Ternary alloy on the ruby lattice: how to share the energy among clusters

The infinite ruby lattice has sites (−1,−1), (2,−1), (1,1), (3,1), (−1,2), (1,3), repeated with periods (5,0) and (0,5), with metric R² = x² + xy + y². Each site holds an atom X, Y or Z. An X or Y has the energy −μ, and a pair of them has V, labelled by its symmetry class and species. Z has no energy.

class | R² | example | pairs per site
1 | 3 | (2,−1) to (1,1) | 1
2 | 4 | (1,1) to (3,1) | 1

Bound the ground-state energy per site, E₀, for (V₁_XX, V₁_YY, V₁_XY, V₂_XX, V₂_YY, V₂_XY, μ_X, μ_Y) = (3, 1, −1, 3, −1, 1, 3, 3), (5, 2, 4, 4, 1, −1, 7, 2) and (12, −9, 11, 10, 8, 2, 17, 11).

With θ and P the fractions of sites and of ordered pairs that hold those species, the energy per site is E = V₁_XX P₁_XX + V₁_YY P₁_YY + 2V₁_XY P₁_XY + V₂_XX P₂_XX + V₂_YY P₂_YY + 2V₂_XY P₂_XY − μ_X θ_X − μ_Y θ_Y. If a cluster's energy ε averages to E over its symmetry images, then E₀ ≥ min ε. Equal shares divide each coefficient by the number of such terms in the cluster. Optimized shares, from a linear program, move weight between terms that are congruent under the lattice's symmetries. Consistent marginals also allow differences of congruent products that are not in H, which average to zero too. Every bound is checked exactly on all states. The clusters need not be nested, and a site's letter also stands for its value.

sites | cluster | terms in θ_X, θ_Y, P₁_XX, P₁_YY, P₁_XY, P₂_XX, P₂_YY, P₂_XY | states up to symmetry
4 | a (2,−1), b (4,−1), c (1,1), d (3,1) | 4, 4, 2, 2, 4, 2, 2, 4 | 27
6 | a (1,1), b (3,1), c (4,2), d (1,3), e (2,4), f (4,4) | 6, 6, 2, 2, 4, 6, 6, 12 | 216
7 | a (2,−1), b (4,−1), c (1,1), d (3,1), e (−1,2), f (1,3), g (−1,4) | 7, 7, 4, 4, 8, 5, 5, 10 | 1134

The 4-site cluster can be checked by hand. The table below lists its states up to symmetry, with their sums of the terms in θ_X, θ_Y, P₁_XX, P₁_YY, P₁_XY, P₂_XX, P₂_YY, P₂_XY, and their energies.
For (3, 1, −1, 3, −1, 1, 3, 3), equal shares for (θ_X, θ_Y, P₁_XX, P₁_YY, P₁_XY, P₂_XX, P₂_YY, P₂_XY) are (−3/4, −3/4, 3/2, 1/2, −1/2, 3/2, −1/2, 1/2), which gives ε₁ ≥ −13/4.
For (5, 2, 4, 4, 1, −1, 7, 2), equal shares are (−7/4, −1/2, 5/2, 1, 2, 2, 1/2, −1/2), which gives ε₂ ≥ −7/2.
For (12, −9, 11, 10, 8, 2, 17, 11), equal shares are (−17/4, −11/4, 6, −9/2, 11/2, 5, 4, 1), which gives ε₃ ≥ −53/4.

abcd | sums of its terms | 4ε₁ | 4ε₂ | 4ε₃
ZZZZ | 0, 0, 0, 0, 0, 0, 0, 0 | 0 | 0 | 0
ZZZX | 1, 0, 0, 0, 0, 0, 0, 0 | −3 | −7 | −17
ZZZY | 0, 1, 0, 0, 0, 0, 0, 0 | −3 | −2 | −11
ZZXX | 2, 0, 0, 0, 0, 1, 0, 0 | 0 | −6 | −14
ZZXY | 1, 1, 0, 0, 0, 0, 0, 1 | −4 | −11 | −24
ZZYY | 0, 2, 0, 0, 0, 0, 1, 0 | −8 | −2 | −6
ZXZX | 2, 0, 1, 0, 0, 0, 0, 0 | 0 | −4 | −10
ZXZY | 1, 1, 0, 0, 1, 0, 0, 0 | −8 | −1 | −6
ZXXZ | 2, 0, 0, 0, 0, 0, 0, 0 | −6 | −14 | −34
ZXXX | 3, 0, 1, 0, 0, 1, 0, 0 | 3 | −3 | −7
ZXXY | 2, 1, 0, 0, 1, 0, 0, 1 | −9 | −10 | −19
ZXYZ | 1, 1, 0, 0, 0, 0, 0, 0 | −6 | −9 | −28
ZXYX | 2, 1, 1, 0, 0, 0, 0, 1 | −1 | −8 | −17
ZXYY | 1, 2, 0, 0, 1, 0, 1, 0 | −13 | −1 | −1
ZYZY | 0, 2, 0, 1, 0, 0, 0, 0 | −4 | 0 | −40
ZYXX | 2, 1, 0, 0, 1, 1, 0, 0 | −5 | 0 | −3
ZYXY | 1, 2, 0, 1, 0, 0, 0, 1 | −5 | −9 | −53
ZYYZ | 0, 2, 0, 0, 0, 0, 0, 0 | −6 | −4 | −22
ZYYX | 1, 2, 0, 0, 1, 0, 0, 1 | −9 | −5 | −13
ZYYY | 0, 3, 0, 1, 0, 0, 1, 0 | −9 | 0 | −35
XXXX | 4, 0, 2, 0, 0, 2, 0, 0 | 12 | 8 | 20
XXXY | 3, 1, 1, 0, 1, 1, 0, 1 | 0 | 1 | 8
XXYY | 2, 2, 0, 0, 2, 1, 1, 0 | −12 | 8 | 24
XYXY | 2, 2, 1, 1, 0, 0, 0, 2 | 0 | −8 | −42
XYYX | 2, 2, 0, 0, 2, 0, 0, 2 | −12 | −6 | −4
XYYY | 1, 3, 0, 1, 1, 0, 1, 1 | −12 | −1 | −26
YYYY | 0, 4, 0, 2, 0, 0, 2, 0 | −12 | 4 | −48

For (3, 1, −1, 3, −1, 1, 3, 3), take species Z where y ≡ 3 mod 5; species X for 1; otherwise species Y (6-site cell). Its moments (θ_X, θ_Y, P₁_XX, P₁_YY, P₁_XY, P₂_XX, P₂_YY, P₂_XY) are (1/3, 1/2, 0, 0, 1/3, 1/6, 1/2, 0), so E₀ ≤ −19/6. The table gives a lowest state of each cluster under equal shares, and its lower bounds. Gaps, in brackets, are relative to the ordering energy (a uniformly random configuration’s energy minus this one’s), −4/3 + 19/6 = 11/6. Consistent marginals gain nothing over optimized shares on these clusters. An entry “same” repeats the bound to its left.

sites | lowest state | equal | optimized
4 | ZXYY | −13/4 (4.5%) | same
6 | YXYXYY | −11/3 (27%) | −19/6
7 | XXYYXYX | −17/5 (13%) | −19/6

So E₀ = −19/6. On 6 sites equal shares pick YXYXYY, which, averaged over the cluster's symmetries, gives ⟨bˣ⟩ = 1/2 but ⟨aˣ⟩ = 0 (aˣ is 1 if a holds X, and otherwise 0), although these are congruent.

For (5, 2, 4, 4, 1, −1, 7, 2), take species Y at (−3,−1), (3,1), (−6,4), (−2,6); species X at (2,−6), (−1,−3), (4,−3), (1,−2), (6,−2), (−6,−1), (−2,1), (1,1), (6,1), (−6,2), (1,3), (−3,4), (4,4), (1,6); otherwise species Z, with periods (10,−10), (5,10) (36-site cell). Its moments are (7/18, 1/9, 0, 0, 0, 1/18, 0, 1/12), so E₀ ≤ −26/9. Gaps, in brackets, are relative to the ordering energy, −1 + 26/9 = 17/9. Consistent marginals gain nothing over optimized shares on these clusters.

sites | lowest state | equal | optimized
4 | ZXXZ | −7/2 (32%) | same
6 | XZXZXY | −7/2 (32%) | −35/12 (1.5%)
7 | XZZXXZY | −122/35 (32%) | −35/12 (1.5%)

So −35/12 ≤ E₀ ≤ −26/9. On 6 sites equal shares pick XZXZXY, which gives ⟨bʸ⟩ = 0 but ⟨aʸ⟩ = 1/2.

For (12, −9, 11, 10, 8, 2, 17, 11), take species X where 4x − y ≡ 2, 14 mod 15; species Z for 8, 11; otherwise species Y (18-site cell). Its moments are (1/6, 2/3, 0, 2/3, 0, 0, 1/3, 1/6), so E₀ ≤ −77/6. Gaps, in brackets, are relative to the ordering energy, −37/9 + 77/6 = 157/18. Consistent marginals gain nothing over optimized shares on these clusters.

sites | lowest state | equal | optimized
4 | ZYXY | −53/4 (4.8%) | same
6 | XYYYYX | −18 (59%) | −77/6
7 | YXYZYYY | −1881/140 (6.9%) | −77/6

So E₀ = −77/6.

The linear programs for the two largest clusters took 0.09 s on 6 sites and 0.5 s on 7 sites.